Strictly correlated electrons in As⁻ 1s² (2s,2p)⁸ (3s,3p)⁸ 3d¹⁰ (4s,4p)⁶

In the continuum and atomic units, As⁻ is given a spherical model density ρ by Slater's rules, with ζ rounded to two decimals. Each shell's radial distribution is ∝ r²ⁿ exp(−2ζr): 1s² has n = 1, ζ = 33 − 0.3 = 32.7; (2s,2p)⁸ has n = 2, ζ = (33 − 7·0.35 − 2·0.85)/2 → 14.43; (3s,3p)⁸ has n = 3, ζ = (33 − 7·0.35 − 8·0.85 − 2)/3 → 7.25; 3d¹⁰ has n = 3, ζ = (33 − 9·0.35 − 18)/3 → 3.95; (4s,4p)⁶ has n = 3.7, ζ = (33 − 5·0.35 − 18·0.85 − 10)/3.7 → 1.61. Pairs at distance d repel with w = 1/d. V is the least mean repulsion of any plan, a joint distribution of the 34 positions with density ρ.

Bounds on V and on integrals are rounded outwards (lower ones down, upper ones up), and percentages come from the printed numbers unless stated otherwise. The tangent's constant term is rounded down, and Lieb and Oxford's integral is replaced by an upper bound.

Per electron, the shells have
shell | ⟨1/r⟩ | ⟨r⟩ | ⟨r²⟩ | mean 1/d with itself and later shells
1s | 32.7 | 0.0459 | 0.00281 | 20.44, 7.064, 2.416, 1.317, 0.4351
2sp | 7.21 | 0.173 | 0.0360 | 5.242, 2.373, 1.314, 0.4351
3sp | 2.42 | 0.483 | 0.266 | 1.872, 1.241, 0.4350
3d | 1.32 | 0.886 | 0.897 | 1.020, 0.4319
4sp | 0.435 | 2.61 | 7.62 | 0.3464
The Hartree energy is U = ½∬ρρ/d ≈ 2·20.44 + 16·7.064 + 16·2.416 + 20·1.317 + 12·0.4351 + 32·5.242 + 64·2.373 + 80·1.314 + 48·0.4351 + 32·1.872 + 80·1.241 + 48·0.4350 + 50·1.020 + 60·0.4319 + 18·0.3464 ≈ 933.0. The unrounded terms give 932.976, which is used below.

For a closed-form bound, project each position stereographically to a unit vector X in four dimensions, with r = 0.27 on the equator. Then 1/d = cc′/|X − X′| for c² = 0.54/(0.0729 + r²). By its tangent in |X − X′|² near 1.45², 1/|X − X′| is at least 0.7064 + 0.328 X·X′. The pair sums are squares of Σc and ΣcX less self-terms, and a mean square is at least the squared mean. With ∫ρc ≥ 45.66, ∫ρc² ≤ 83.21 and |∫ρcX| ≥ 1.61, this gives V ≥ ½[0.7064(45.66² − 83.21) + 0.328(1.61² − 83.21)] ≥ 693.

Lieb and Oxford's inequality gives V ≥ U − 1.68∫ρ^(4/3) ≥ U − 1.68·101.2 ≥ 762.

Upper bounds. The mean number N(r) within r is 1, 2, … at r = 0.0394, 0.0670, 0.0939, 0.117, 0.139, 0.160, 0.183, 0.208, 0.237, 0.271, 0.309, 0.350, 0.391, 0.431, 0.470, 0.510, 0.552, 0.594, 0.640, 0.688, 0.741, 0.799, 0.864, 0.938, 1.03, 1.13, 1.28, 1.49, 1.80, 2.15, 2.51, 2.90, 3.46. Cut ρ into 3400 thin shells of equal weight, deal them into 100 equally likely configurations, optimize each one's angles and rotate it at random. Placing electrons at N(r) = t, 1 + t, 2 + t, … for 0 < t < 1 gives V ≤ 794.01, the zigzag t, 2 − t, 2 + t, 4 − t, 4 + t, … gives 792.53, and annealing the deal gives 792.26 (46 s).

Lower bounds. Suppose w ≥ g = u(r) + u(r′) + Σ_{l≤L} K_l(r, r′) P_l(cos θ) at all radii and mutual angles θ, where each kernel K_l is positive semidefinite. Summed over all pairs and self-pairs, its term is a sum of squared multipole moments, which average at least those of ρ (zero for l > 0). So V ≥ 33∫ρu + ½∬ρρK₀ − ½Σ∫ρK_l(r, r). A semidefinite program finds g in 22 radial splines, and interval arithmetic checks it everywhere, lowering it slightly where needed. Gaps to the best plan are relative to U − V ≈ 141:
L | unknowns | V ≥ | gap | time | g at r = r′ = 0.55
0 | 253 | 618.19 | 123% | 9 s | 0.91
1 | 506 | 759.07 | 24% | 20 s | 1.28 + 0.56 cos θ
2 | 759 | 782.26 | 7.1% | 23 s | 1.40 + 0.75 cos θ + 0.26 P₂
3 | 1012 | 790.13 | 1.5% | 30 s | 1.48 + 0.89 cos θ + 0.42 P₂ + 0.15 P₃
4 | 1265 | 791.31 | 0.67% | 29 s | 1.51 + 0.95 cos θ + 0.51 P₂ + 0.22 P₃ + 0.06 P₄
6 | 1771 | 791.45 | 0.57% | 42 s | 1.52 + 0.98 cos θ + 0.54 P₂ + 0.25 P₃ + 0.09 P₄ + 0.02 P₅
8 | 2277 | 791.50 | 0.54% | 57 s | 1.53 + 0.98 cos θ + 0.55 P₂ + 0.25 P₃ + 0.09 P₄ + 0.02 P₅
Terms of g under 0.005 in size are left out.

So 791.50 ≤ V ≤ 792.26, and rounding outwards, −141.48 ≤ V − U ≤ −140.71. What follows is uncertified. In the best plan, multipole fluctuations account for 2% of the unrounded gap (l = 1), 4% (l = 2), 5% (l = 3), 3% (l = 4), 3% (l = 5) and 3% (l = 7). The rest is any other l, w − g on the plan's pairs, and discretization. The point-charge-plus-continuum model of V − U, −1.451∫ρ^(4/3) + 0.005317∫|∇ρ|²/ρ^(4/3) ≈ −146.53 + 5.74 = −140.79, lies inside that bracket.

The bound's derivative approximates the Kantorovich potential v = δV/δρ; a trap −v would balance the repulsion. The last three columns are averages over the best plan, for an electron at r and for the count within r:
r | N(r) | ρ | v − v(4.5) | r² × outward force | distance to nearest neighbour | count's variance
0.017 | 0.21 | 7417 | 109 | 0.05 | 0.083 | 0.2
0.029 | 0.60 | 3534 | 106 | 0.20 | 0.072 | 0.2
0.12 | 4.13 | 253 | 81.7 | 3.27 | 0.12 | 0.5
0.2 | 7.71 | 77 | 66.7 | 6.26 | 0.17 | 0.8
0.33 | 11.51 | 18 | 51.1 | 10.13 | 0.27 | 0.7
0.48 | 15.24 | 8.7 | 39.9 | 13.88 | 0.36 | 1.1
0.63 | 18.79 | 4.3 | 32.3 | 16.95 | 0.46 | 0.9
0.83 | 22.49 | 1.8 | 25.2 | 20.22 | 0.59 | 0.9
1.1 | 25.72 | 0.58 | 18.8 | 23.34 | 0.74 | 1.0
2.1 | 29.85 | 0.052 | 7.66 | 28.31 | 1.5 | 0.3
3.8 | 33.39 | 0.0051 | 1.32 | 31.27 | 3.0 | 0.3
4.5 | 33.81 | 0.0013 | 0 | 31.54 | 3.5 | 0.2

How closely the rounded series for g follow w at r = r′ = 0.55 (rounded and not yet lowered, they can slightly exceed it):
θ | w | L = 1 | L = 2 | L = 4 | L = 8
15° | 6.96 | 1.82 | 2.36 | 3.10 | 3.24
30° | 3.51 | 1.76 | 2.21 | 2.72 | 2.80
45° | 2.38 | 1.68 | 2.00 | 2.25 | 2.27
60° | 1.82 | 1.56 | 1.74 | 1.81 | 1.82
75° | 1.49 | 1.42 | 1.49 | 1.48 | 1.50
90° | 1.29 | 1.28 | 1.27 | 1.28 | 1.29
105° | 1.15 | 1.14 | 1.10 | 1.14 | 1.15
120° | 1.05 | 1.00 | 0.99 | 1.05 | 1.05
150° | 0.94 | 0.80 | 0.91 | 0.94 | 0.95
180° | 0.91 | 0.72 | 0.91 | 0.91 | 0.92

Each program's dual is a relaxed pair distribution. In any plan 34 + 2⟨Σ_{i<j} P_l(cos θ)⟩ is a mean square, but these distributions need to keep it nonnegative only for l ≤ L:
l | L = 1 | L = 2 | L = 4 | L = 8 | plan
1 | 0.4 | 0.1 | 0.3 | 0.3 | 0.2
2 | −507 | 2.2 | 0.7 | 0.6 | 0.9
3 | 80 | −492 | 5 | 4 | 5
4 | 425 | 367 | 18 | 19 | 16
5 | −22 | 1.8 | −83 | 38 | 25
6 | −267 | 350 | 211 | 154 | 119